A quantum dot of 19 unit cubes in three layers

Layer 1:
· · · · ·
· · · · ·
· · A · ·
B C D · ·

Layer 2:
· · E · ·
· · F · ·
G H I · ·
J K L · ·

Layer 3:
· · · · ·
· · M · ·
N O P Q R
· · S · ·

Layers are stacked along z, with x to the right and y up the page. Bound the lowest eigenvalue λ of the continuum −∇² in the union of A to S, with ψ = 0 on its surface. How is the kinetic energy shared between the directions?

Bounds, including the ranges in percent, are rounded outwards (lower ones down, upper ones up). Gaps and those ranges come from the printed bounds.

Enlarging the dot lowers λ, so the enclosing 5×4×3 box gives λ ≥ π²(1/25 + 1/16 + 1/9) ≥ 2.108. The ball of the same volume 19, with a radius just under 1.6554, lies lower too (Faber–Krahn), so λ ≥ π²/1.6554² ≥ 3.601. Along a wall-to-wall chord of length ℓ, the kinetic energy is at least π²/ℓ² per unit probability. Summed over the axis-parallel chords through a point, 1/ℓ² is 1/25 + 1/9 + 1/9 = 59/225 in P; 1/16 + 1/9 + 1/9 = 41/144 in I and L; 1/9 + 1/9 + 1/4 = 17/36 in D; 1/9 + 1/4 + 1/4 = 11/18 in G, H, J and K; 1/9 + 1/9 + 1 = 11/9 in S; 1/25 + 1/4 + 1 = 129/100 in N and O; and no less in A, B, C, E, F, M, Q and R. So λ ≥ 59π²/225 ≥ 2.588.

A plane section, which costs at least its own lowest level (certified separately), can replace two of the chords. Each cube then pays for its section and for the chord normal to it.

normal | sections and their lower bounds | a cheapest cube | λ ≥
x | ADEFILMPS 2.69; BGJN, CHKO 8.58; Q, R 19.73 | P: 2.69 + π²/25 | 3.08
y | AGHINOPQR 3.40; BCDJKLS 3.47; FM 12.33; E 19.73 | I: 3.40 + π²/16 | 4.01
z | EFGHIJKL 3.47; MNOPQRS 6.49; ABCD 9.35 | I: 3.47 + π²/9 | 4.56

The inscribed 1×2×3 box ADILPS gives λ ≤ 49π²/36 ≤ 13.44. A better trial state mixes the normalized ground states of four boxes, each extended by zero: u₁ on ADILPS (1×2×3, level 13.44), u₂ on BCDJKL (3×1×2, level 13.44), u₃ on GHIJKL (3×2×1, level 13.44) and u₄ on GHINOP (3×1×2, level 13.44). Where they overlap, (∫uᵢuⱼ, ∫∇uᵢ·∇uⱼ) is (0.174, 0.812) for u₁u₂ and u₁u₄; (0.256, 1.20) for u₁u₃; (0.360, 2.18) for u₂u₃ and u₃u₄. These are rounded to the safe side, and ψ = 8u₁ + 7u₂ + 10u₃ + 7u₄ has ∫ψ² ≥ 442.736 and ∫|∇ψ|² ≤ 4505.568, so λ ≤ 10.18.

Hersch's method gives each shared face its own number p, and adds p∫ψ² over that face to the energy on one side and −p∫ψ² on the other, which changes nothing in total. Each cube then separates into intervals with these Robin coefficients at their ends (∞ at walls), and λ is at least the lowest cube's level. The table gives each interval's two coefficients and its ground state, with rounded constants and coordinates measured within the cube, and adds up the exact levels, each rounded down.

cube | x ends: ground state | y | z | level ≥
A | (∞, ∞): sin(πx) | (−0.7, ∞): sin(0.921(1−y)) | (∞, −1.9): sinh(1.80z) | 9.86 + 0.84 − 3.24 = 7.46
B | (∞, −1.1): sinh(0.553x) | (∞, ∞): sin(πy) | (∞, −1.7): sinh(1.55z) | −0.31 + 9.86 − 2.42 = 7.13
C | (1.1, −0.5): sin(0.204x + 0.18) | (∞, ∞): sin(πy) | (∞, −1.8): sinh(1.68z) | 0.04 + 9.86 − 2.82 = 7.08
D | (0.5, ∞): sin(1.84(1−x)) | (∞, 0.7): sin(1.92y) | (∞, −1): z | 3.37 + 3.68 = 7.05
E | (∞, ∞): sin(πx) | (−3.5, ∞): sinh(3.49(1−y)) | (∞, ∞): sin(πz) | 9.86 − 12.21 + 9.86 = 7.51
F | (∞, ∞): sin(πx) | (−2.4, 3.5): sinh(2.39(1−y) + 0.84) | (∞, 0.3): sin(1.74z) | 9.86 − 5.73 + 3.03 = 7.16
G | (∞, −1.1): sinh(0.553x) | (0, ∞): cos(πy/2) | (∞, 1.7): sin(2.22z) | −0.31 + 2.46 + 4.94 = 7.09
H | (1.1, −0.8): sinh(0.727x + 0.79) | (0.2, ∞): sin(1.69(1−y)) | (∞, 1.5): sin(2.17z) | −0.53 + 2.85 + 4.72 = 7.04
I | (0.8, ∞): sin(1.96(1−x)) | (0.3, 2.4): sin(1.30(1−y) + 0.50) | (1.9, 0.4): cos(1.28z − 0.98) | 3.83 + 1.69 + 1.63 = 7.15
J | (∞, −1.1): sinh(0.553x) | (∞, 0): sin(πy/2) | (1.7, ∞): sin(2.22(1−z)) | −0.31 + 2.46 + 4.94 = 7.09
K | (1.1, −0.5): sin(0.204x + 0.18) | (∞, −0.2): sin(1.43y) | (1.8, ∞): sin(2.25(1−z)) | 0.04 + 2.05 + 5.04 = 7.13
L | (0.5, ∞): sin(1.84(1−x)) | (∞, −0.3): sin(1.35y) | (1, 1.4): cos(1.40z − 0.62) | 3.37 + 1.82 + 1.96 = 7.15
M | (∞, ∞): sin(πx) | (−2.2, ∞): sinh(2.14(1−y)) | (−0.3, ∞): sin(1.35(1−z)) | 9.86 − 4.58 + 1.82 = 7.10
N | (∞, −1.1): sinh(0.553x) | (∞, ∞): sin(πy) | (−1.7, ∞): sinh(1.55(1−z)) | −0.31 + 9.86 − 2.42 = 7.13
O | (1.1, −1): sinh(0.985x + 1.4) | (∞, ∞): sin(πy) | (−1.5, ∞): sinh(1.29(1−z)) | −0.97 + 9.86 − 1.66 = 7.23
P | (1, 3.5): sin(1.67(1−x) + 0.44) | (1.4, 2.2): cos(1.64y − 0.71) | (−0.4, ∞): sin(1.26(1−z)) | 2.77 + 2.68 + 1.59 = 7.04
Q | (−3.5, 3.5): exp(−3.5x) | (∞, ∞): sin(πy) | (∞, ∞): sin(πz) | −12.25 + 9.86 + 9.86 = 7.47
R | (−3.5, ∞): sinh(3.49(1−x)) | (∞, ∞): sin(πy) | (∞, ∞): sin(πz) | −12.21 + 9.86 + 9.86 = 7.51
S | (∞, ∞): sin(πx) | (∞, −1.4): sinh(1.14y) | (−1.4, ∞): sinh(1.14(1−z)) | 9.86 − 1.31 − 1.31 = 7.24

Hence λ ≥ 7.04, set by H and P, which beats the planes' 4.56. Subdividing tightens this. Each row below uses the optimal p on its grid for the lower bound, and Rayleigh–Ritz with piecewise triquadratic functions for the upper one. Graded parts grow as 1:3:5 from both ends.

parts per side | numbers p | functions | lower | upper | gap/upper | time
1 | 27 | 55 | 7.13 | 8.60 | 17% | 20 ms
2 equal | 336 | 783 | 7.50 | 8.39 | 11% | 80 ms
4 equal | 3168 | 7903 | 7.85 | 8.29 | 5.3% | 1.0 s
4 graded | 3168 | 7903 | 7.96 | 8.26 | 3.6% | 1.0 s
6 graded | 11232 | 28655 | 8.08 | 8.24 | 1.9% | 11 s

Let T be the ground state's kinetic energy along one axis. Multiplying that term by t is the same as dividing lengths along the axis by √t, and the new level is at most 8.24 + (t − 1)T.

axis | t | lower | upper | hence
x | 0.64 | 6.72 | 6.95 | T ≤ 4.23
x | 1.44 | 8.91 | 9.24 | T ≥ 1.52
y | 0.64 | 6.82 | 7.09 | T ≤ 3.95
y | 1.44 | 9.05 | 9.37 | T ≥ 1.84
z | 0.64 | 6.93 | 7.18 | T ≤ 3.64
z | 1.44 | 8.94 | 9.27 | T ≥ 1.59

With 8.08 ≤ λ ≤ 8.24, T is 18% to 53% of λ along x (the best trial state has 34.4%), 22% to 49% of λ along y (the best trial state has 34.4%) and 19% to 46% of λ along z (the best trial state has 31.2%).